Weighted cluster bounds for the Hubbard model with exchange on the frustrated diamond chain at n = 1

Spin-½ electrons move on an infinite one-dimensional lattice with sites A, B and C in each cell. Each cell's bonds, with the far end's cell offset in brackets, are of two types:
  α (sides): A–B, A–C, B–A(1), C–A(1), with t = 1, J = 1
  β (short diagonals): B–C, with t = 0.5, J = 0.25
Coordination numbers are 4 for A, and 3 for B and C.

  H = Σ_bonds [−t T_ij + J S_i·S_j] + Σ_sites U d_i,

with T_ij = Σ_σ (c†_iσ c_jσ + h.c.), n_i = n_i↑ + n_i↓, d_i = n_i↑ n_i↓ and S_i the spin at i. Here U = 4. There is n = 1 electron per site, and e is the ground-state energy per site. How well do clusters of 2 to 8 sites bound e from below?

Bounds are rounded outwards (lower ones down, upper ones up), and levels are rounded down unless marked “about”. Unless stated otherwise, gaps and percentages come from the printed numbers.

Single bonds. Sharing each site's terms equally among its bonds writes H − μ Σ n_i, with μ = 2, as a sum of two-site operators h.
  α, 4 per cell (1 = A, 2 = B): h = −T_12 + S_1·S_2 + d_1 + (4/3) d_2 − 0.5 n_1 − (2/3) n_2. Its covalent and even ionic singlets form [[−23/12, −2], [−2, 0]]. With N = 0 to 4 electrons the lowest levels are 0, −7/12 − (1/12)√145 ≥ −1.5868, −23/24 − (1/24)√2833 ≥ −3.1761, −7/12 − (1/12)√145 ≥ −1.5868 and 0.
  β, 1 per cell (1 = B, 2 = C): h = −0.5 T_12 + 0.25 S_1·S_2 + (4/3)(d_1 + d_2) − (2/3)(n_1 + n_2). Its covalent and even ionic singlets form [[−73/48, −1], [−1, 0]]. The levels are 0, −7/6, −2.0167, −7/6 and 0.
A cell has ⟨Σ n_i⟩ = 3, so e ≥ [4 × (−3.1761) − 2.0167 + 2 × 3]/3 ≥ −2.9071.

Upper bounds come from trial states. Uncorrelated sites, filled at random so as to minimize just the on-site terms, have energy 0. A Hartree–Fock state (local spins up to 0.43, a net spin of 0.17 per site) gives e ≤ −0.8083. Matrix-product states of bond dimension 16 and 40 give e ≤ −0.9512 and −0.9515, the last with Sᶻ = 1/2 per cell. A gap is the distance from a lower bound to −0.9515, relative to the energy 0.9515 gained over the uncorrelated sites.

Anderson's clusters. Averaging a ground state over the lattice's symmetries keeps its energy and gives equivalent terms equal means. The equivalent sites are B ~ C. So if a cluster operator h has the same total coefficient, for each type of term, as one cell of H − μ Σ n_i, then 3e − 3μ = ⟨h⟩, which is at least the lowest level λ of h over all sectors of particle number and Sᶻ. Each bound has its own best μ, and a cluster's means refer to a mixture of the lowest states of h with the right density. The table gives the lower bound on e when each total is shared equally, and when the shares are optimized. Sites are named by position, so B1 is site B of cell 1.
row | sites | shape | bonds | largest sector | equal weights | optimized | gap | seconds
(a) | A0 B0 C0 | triangle | 2α 1β | 9 | −1.6446 | −1.6446 | 73% | <0.1
(b) | A0 B0 C0 A1 | two triangles | 4α 1β | 36 | −1.3306 | −1.3306 | 40% | <0.1
(c) | A0 B0 C0 A1 B1 | two triangles, one dangling site | 5α 1β | 100 | −1.2395 | −1.1473 | 21% | 0.3
(d) | A0 B0 C0 A1 B1 C1 | three triangles | 6α 2β | 400 | −1.1487 | −1.0176 | 6.9% | 0.6
(e) | A0 B0 C0 A1 B1 C1 A2 | four triangles | 8α 2β | 1225 | −1.1378 | −0.9865 | 3.7% | 2
(f) | A0 B0 C0 A1 B1 C1 A2 B2 | four triangles, one dangling site | 9α 2β | 4900 | −1.1082 | −0.9860 | 3.6% | 8
Optimized, (d) with 6 sites beats every equal-weight row.

Number the sites as listed, from 1. Row (c) has bonds α 12 13 24 34 45, β 23. Its optimized weights, at μ = 1.66, round to
  h = −1.42(T_12 + T_13)/2 − 2.17(T_24 + T_34)/2 − 0.41 T_45 − 0.5 T_23 − 0.35(S_1·S_2 + S_1·S_3)/2 + 2.83(S_2·S_4 + S_3·S_4)/2 + 1.52 S_4·S_5 + 0.25 S_2·S_3 + 1.43 d_1 + 2.57 d_4 + 8.79(d_2 + d_3)/2 − 0.79 d_5 − 0.65 n_1 − 1.01 n_4 − 3.71(n_2 + n_3)/2 + 0.39 n_5.
With 0, 1, 2, … electrons the lowest levels are about 0.00, −3.61, −7.04, −7.73, −8.421, −8.422, −8.427, −7.61, −5.24, −1.55, 2.04. The proved minimum gives e ≥ [−8.4267 + 1.66 × 3]/3 = −1.1489. A separate certificate, not shown, has less rounded coefficients, and its own minimum over all particle numbers gives −1.1473.

Row (d) has bonds α 12 13 24 34 45 46, β 23 56. Its optimized weights, at μ = 1.69, round to
  h = −0.94(T_12 + T_13)/2 − 2(T_24 + T_34)/2 − 1.06(T_45 + T_46)/2 − 0.5 T_23 − 0.53(S_1·S_2 + S_1·S_3)/2 + 2.03(S_2·S_4 + S_3·S_4)/2 + 2.5(S_4·S_5 + S_4·S_6)/2 − 0.37 S_2·S_3 + 0.62 S_5·S_6 + 0.66 d_1 + 3.34 d_4 + 8.12(d_2 + d_3)/2 − 0.12(d_5 + d_6)/2 − 0.31 n_1 − 1.38 n_4 − 3.43(n_2 + n_3)/2 + 0.05(n_5 + n_6)/2.
The levels are about 0.00, −3.42, −6.49, −7.37, −7.86, −8.121, −8.123, −8.120, −7.87, −7.35, −4.81, −1.61, 1.86. The proved minimum gives e ≥ [−8.1226 + 1.69 × 3]/3 ≥ −1.0176.

Row (e) has bonds α 12 13 24 34 45 46 57 67, β 23 56. In its certificate, at μ = 1.69, h is the sum over rows of the coefficient times the average of the operators.
operators | equal share | mean at equal shares (uncertified) | optimized coefficient, rounded
T_ij on α bonds, total −4:
  T_12, T_13, T_57, T_67 | 1/2 | 0.86 | −0.96
  T_24, T_34, T_45, T_46 | 1/2 | 0.60 | −3.04
d_i on A, total 4:
  d_1, d_7 | 2/3 | 0.07 | 0
  d_4 | 1/3 | 0.09 | 4
S_i·S_j on α bonds, total 4:
  S_1·S_2, S_1·S_3, S_5·S_7, S_6·S_7 | 1/2 | −0.40 | −0.36
  S_2·S_4, S_3·S_4, S_4·S_5, S_4·S_6 | 1/2 | −0.27 | 4.36
n_i on A, total −1.69:
  n_1, n_7 | 2/3 | 0.99 | 0
  n_4 | 1/3 | 1.00 | −1.69
The terms that leave no choice add −0.5(T_23 + T_56)/2 + 8(d_2 + d_3 + d_5 + d_6)/4 + 0.25(S_2·S_3 + S_5·S_6)/2 − 3.38(n_2 + n_3 + n_5 + n_6)/4.
The levels are about 0.00, −2.96, −5.63, −6.77, −7.58, −7.93, −8.028, −8.029, −8.028, −7.95, −6.89, −5.48, −4.12, −1.43, 1.86. The proved minimum gives e ≥ [−8.0295 + 1.69 × 3]/3 = −0.9865. Equal weights let ⟨T_12⟩ exceed ⟨T_24⟩ by 0.26, and the optimum brings both to about 0.67.

Reweighting (e) gains 0.1513, or 81% of its gap at equal weights. By the unrounded bounds of separate runs, reweighting only S_i·S_j gives 55% of that gain, only T_ij gives 11%, only d_i gives under 1% and only n_i gives under 1%. Reweighting all but S_i·S_j gives 61%, all but T_ij gives 60%, all but d_i gives 81% and all but n_i gives 86%.

The gap 0.0350 of (e) splits among the terms of H by the difference of their uncertified means:
term | coefficient per site | mean in the bound | in the best trial state | part of the gap
T_ij on α bonds | −4/3 | 0.6674 | 0.6277 | 0.053
T_ij on β bonds | −1/6 | 0.0254 | 0.0229 | 0.0004
d_i on A | 4/3 | 0.0784 | 0.0770 | −0.002
d_i on B and C | 8/3 | 0.0618 | 0.0549 | −0.018
S_i·S_j on α bonds | 4/3 | −0.2834 | −0.2825 | 0.001
S_i·S_j on β bonds | 1/12 | 0.1967 | 0.2025 | 0.0005

Result: −0.9860 ≤ e ≤ −0.9515, a gap of 3.6%. The lower bound comes from row (f), by a separate certificate that is not shown. The best mean-field energy found, −0.8083, is too high by 0.1432 to 0.1777.